Ground state of 6 particles with the Coulomb repulsion 1/r on a cone

6 identical classical particles lie on the cone z = ρ, ρ ≤ 1 (ρ is the distance from the z axis). Each of the 15 pairs adds v = 1/r, with r the straight-line distance. Enclose the lowest energy E₀ over all configurations.

Bounds, including the cost of any other n, are rounded outwards (lower ones down, upper ones up). Gaps come from the printed bounds.

The tangent in r² at r = 1.55 gives v ≥ 0.96774 − 0.13427r² (rounded outwards). All points lie in a ball of squared radius 1, so Σ_pairs r² ≤ 36, and E₀ ≥ 9.682. A regular 6-gon at ρ = 1 has the distances 1, 1.732, 2. Unrounded, they give v = 1.000, 0.5774, 0.5000, so E₀ ≤ 10.965.

The best of 600 numerical descents (point group C5v), with its particles grouped by place on the meridian, and with distances and energies from the unrounded positions:
particles | ρ | z | azimuths φ (°) | nearest r | Σv within
1 | 0 | 0 | – | 1.414 | 0
5 | 1 | 1 | 0 72 144 216 288 | 1.176 | 6.881910
Pairs between rows add 3.535534. The total, verified and rounded up, gives E₀ ≤ 10.41745.

Let K(x, x′) = Σ_m K_m(s, s′) cos m(φ − φ′), s being the place on the meridian. If each K_m is a positive semidefinite form in a few functions of s, then Σ_ij K, with i = j included, is a sum of squares. Subtracting it and sharing the one-body terms among the pairs gives E₀ ≥ 15 min [v − 2K(x, x′) + W(x) + W(x′)] with W = −K(x, x)/5. With functions adapted to the trial configuration above, a semidefinite program picks K at sampled positions, and the minimum is then bounded rigorously on small cells that cover all positions. Its dual, the relaxed optimum, is a pair distribution that no configuration need have. The table gives its (uncertified) particle count and mean z in zones cut midway between the rows above, omitting zones with under 0.01 and merging neighbours whose means nearly coincide. Gaps are relative to 6a|v′(a)| = 5.08, with a = 1.18 the median nearest distance.
functions for m = 0, 1, … | relaxed optimum | lower bound | gap | seconds
3 1 | 6 at 1 | 9.680 | 15% | 7.1
3 2 1 | 1 at ≈0, 5 at 1 | 10.300 | 2.3% | 6.7
5 3 2 1 1 | 1 at ≈0, 5 at 1 | 10.41730 | 0.0030% | 6.0

A harmonic costs nothing on a thin ring where its own sum vanishes. On the trial's largest row, the unrounded angles give Σ_ij cos m(φ − φ′) = 0 for m = 1 to 4. Most of the best kernel's gap of 0.00015 is lost in passing from sampled positions to whole cells.

The number n of particles with z < 0.5 is 1 in the trial and 1 in the best kernel's relaxed optimum. Once n is fixed, pairs with two, one or no particles there can have separate minima. For n = 1 a new kernel gives 5 × 0.71403827 + 10 × 0.68471438 ≥ 10.41733. One more kernel is made for n = 0 and one for n = 2 to 6 together (14 s in all), and each n takes the best bound from any kernel, the earlier ones included:
n | E, at least
0 | 10.96392
1 | 10.41733
2 | 11.44902
3 | 12.58450
4 to 6 | 13.64654
Every ground state thus has n = 1, and any other n costs at least 0.54 more. In all, 10.41733 ≤ E₀ ≤ 10.41745, a gap of 0.0024% against the tangent's 14%.